Building the Kantorovich potential of three electrons on 10 sites of a square lattice

A finite lattice model has three electrons, at most one per site. The sites are A (1,0), B (2,0), C (0,1), D (1,1), E (2,1), F (0,2), G (1,2), H (2,2), J (1,3), K (2,3):

    A B
  C D E
  F G H
    J K

The Coulomb pair energy 36/r is rounded to w = 36, 25, 18, 16, 13, 12, 11 at squared distances r² = 1, 2, 4, 5, 8, 9, 10. The mean occupations are ρ = A 0.35, B 0.45, C 0.45, D 0.3, E 0.15, F 0.15, G 0.1, H 0.2, J 0.4, K 0.45. A plan is a mixture of configurations (lists of occupied sites) with these means, and V is the least mean repulsion of any plan. No quantum state with these occupations has less.

The pair energies are
   B  C  D  E  F  G  H  J  K
A 36 25 36 25 16 18 16 12 11
B    16 25 36 13 16 18 11 12
C       36 18 36 25 16 16 13
D          36 25 36 25 18 16
E             16 25 36 16 18
F                36 18 25 16
G                   36 36 25
H                      25 36
J                         36

Given any potential u on the sites, call a configuration's repulsion minus its sum of u its net energy. If c is the lowest of the 120 net energies, averaging gives V ≥ c + Σ u_i ρ_i. Start from the Hartree potential Σ_{j≠i} w_ij ρ_j, rounded: u = A 59, B 50, C 53, D 72, E 70, F 62, G 78, H 66, J 53, K 49. The lowest is AEG, with c = 68 − 59 − 70 − 78 = −139, so V ≥ −139 + 172.65 = 33.65.

If every lowest configuration has at most k electrons in a set S, but ρ(S) > k, raising u on S by δ gains δ(ρ(S) − k), until a fuller configuration ties. Each step scans many sets for an S with a large gain. It lists the configurations that are lowest, then one that ties with them soonest and its present net energy.
1. S = BCDJK has ρ = 2.05 but gets none from AEG. BDJ has 3 there, at 54 − 50 − 72 − 53 = −121, so δ = 18/3 = 6. Now u = (59, 56, 59, 78, 70, 62, 78, 66, 59, 55), c = −139, V ≥ 45.95.
2. S = ABCHJK has ρ = 2.3 but gets at most 2 from AEG, BDJ, CEG. AHJ has 3 there, at 53 − 59 − 66 − 59 = −131, so δ = 8. Now u = (67, 64, 67, 78, 70, 62, 78, 74, 67, 63), c = −155, V ≥ 48.35.
3. S = ACDEFK has ρ = 1.85 but gets 1 from AHJ, BCH, BCJ, BDJ. AGK has 2 there, at 54 − 67 − 78 − 63 = −154, so δ = 1. Now u = (68, 64, 68, 79, 71, 63, 78, 74, 67, 64), c = −156, V ≥ 49.2.
4. S = ACDFJK has ρ = 2.1 but gets at most 2 from AGK, AHJ, BCH, BCJ, BDJ, CEJ. AFK has 3 there, at 43 − 68 − 63 − 64 = −152, so δ = 4. Now u = (72, 64, 72, 83, 71, 67, 78, 74, 71, 68), c = −164, V ≥ 49.6.
5. S = CDHK has ρ = 1.4 but gets 1 from AFK, AGK, AHJ, BCJ, BDJ, CEJ. ACK has 2 there, at 49 − 72 − 72 − 68 = −163, so δ = 1. Now u = (72, 64, 73, 84, 71, 67, 78, 75, 71, 69), c = −165, V ≥ 50.
6. S = CDFGH has ρ = 1.2 but gets 1 from ACK, AFK, AGK, AHJ, BCJ, BCK, BDJ, CEJ. AFH has 2 there, at 50 − 72 − 67 − 75 = −164, so δ = 1. Now u = (72, 64, 74, 85, 71, 68, 79, 76, 71, 69), c = −166, V ≥ 50.2.
7. S = DEHK has ρ = 1.1 but gets at most 1 from ACK, AFH, AFK, AGK, AHJ, BCJ, BCK, BDJ, CEJ. BDK has 2 there, at 53 − 64 − 85 − 69 = −165, so δ = 1. Now u = (72, 64, 74, 86, 72, 68, 79, 77, 71, 70), c = −167, V ≥ 50.3.
8. S = CDGH has ρ = 1.05 but gets at most 1 from ACK, AFH, AFK, AGK, AHJ, BCK, BDJ, BDK, CEJ, CEK, DFK. ACH has 2 there, at 57 − 72 − 74 − 77 = −166, so δ = 1. Now u = (72, 64, 75, 87, 72, 68, 80, 78, 71, 70), c = −168, V ≥ 50.35.

The lowest configurations can now be mixed into ρ, and such a plan attains the bound:
probability | configuration | repulsion | sum of u
0.2 | BCK | 16 + 12 + 13 = 41 | 209
0.2 | BDJ | 25 + 11 + 18 = 54 | 222
0.15 | AFH | 16 + 16 + 18 = 50 | 218
0.15 | CEJ | 18 + 16 + 16 = 50 | 218
0.1 | ACK | 25 + 11 + 13 = 49 | 217
0.1 | AGK | 18 + 11 + 25 = 54 | 222
0.05 | BDK | 25 + 12 + 16 = 53 | 221
0.05 | DHJ | 25 + 18 + 25 = 68 | 236
Hence V = 0.2·41 + 0.2·54 + 0.15·50 + 0.15·50 + 0.1·49 + 0.1·54 + 0.05·53 + 0.05·68 = 50.35, which is 35.91 below the mean field, Σ_{i<j} w_ij ρ_i ρ_j ≈ 86.26. Relative to that 35.91, the gap was 47% initially, 5.6% after step 2, 2.1% after step 4, 0.42% after step 6 and 0.14% after step 7.

A state with this density exceeds V by its mean net energy above c. The next configurations are AFK (1 above), BCH (1 above), BCJ (1 above), CDK (1 above), CHJ (1 above) and ADK (2 above). So any state with this density, quantum or classical, whose repulsion is at most 50.45 has at least 90% of its probability on the twelve lowest ones.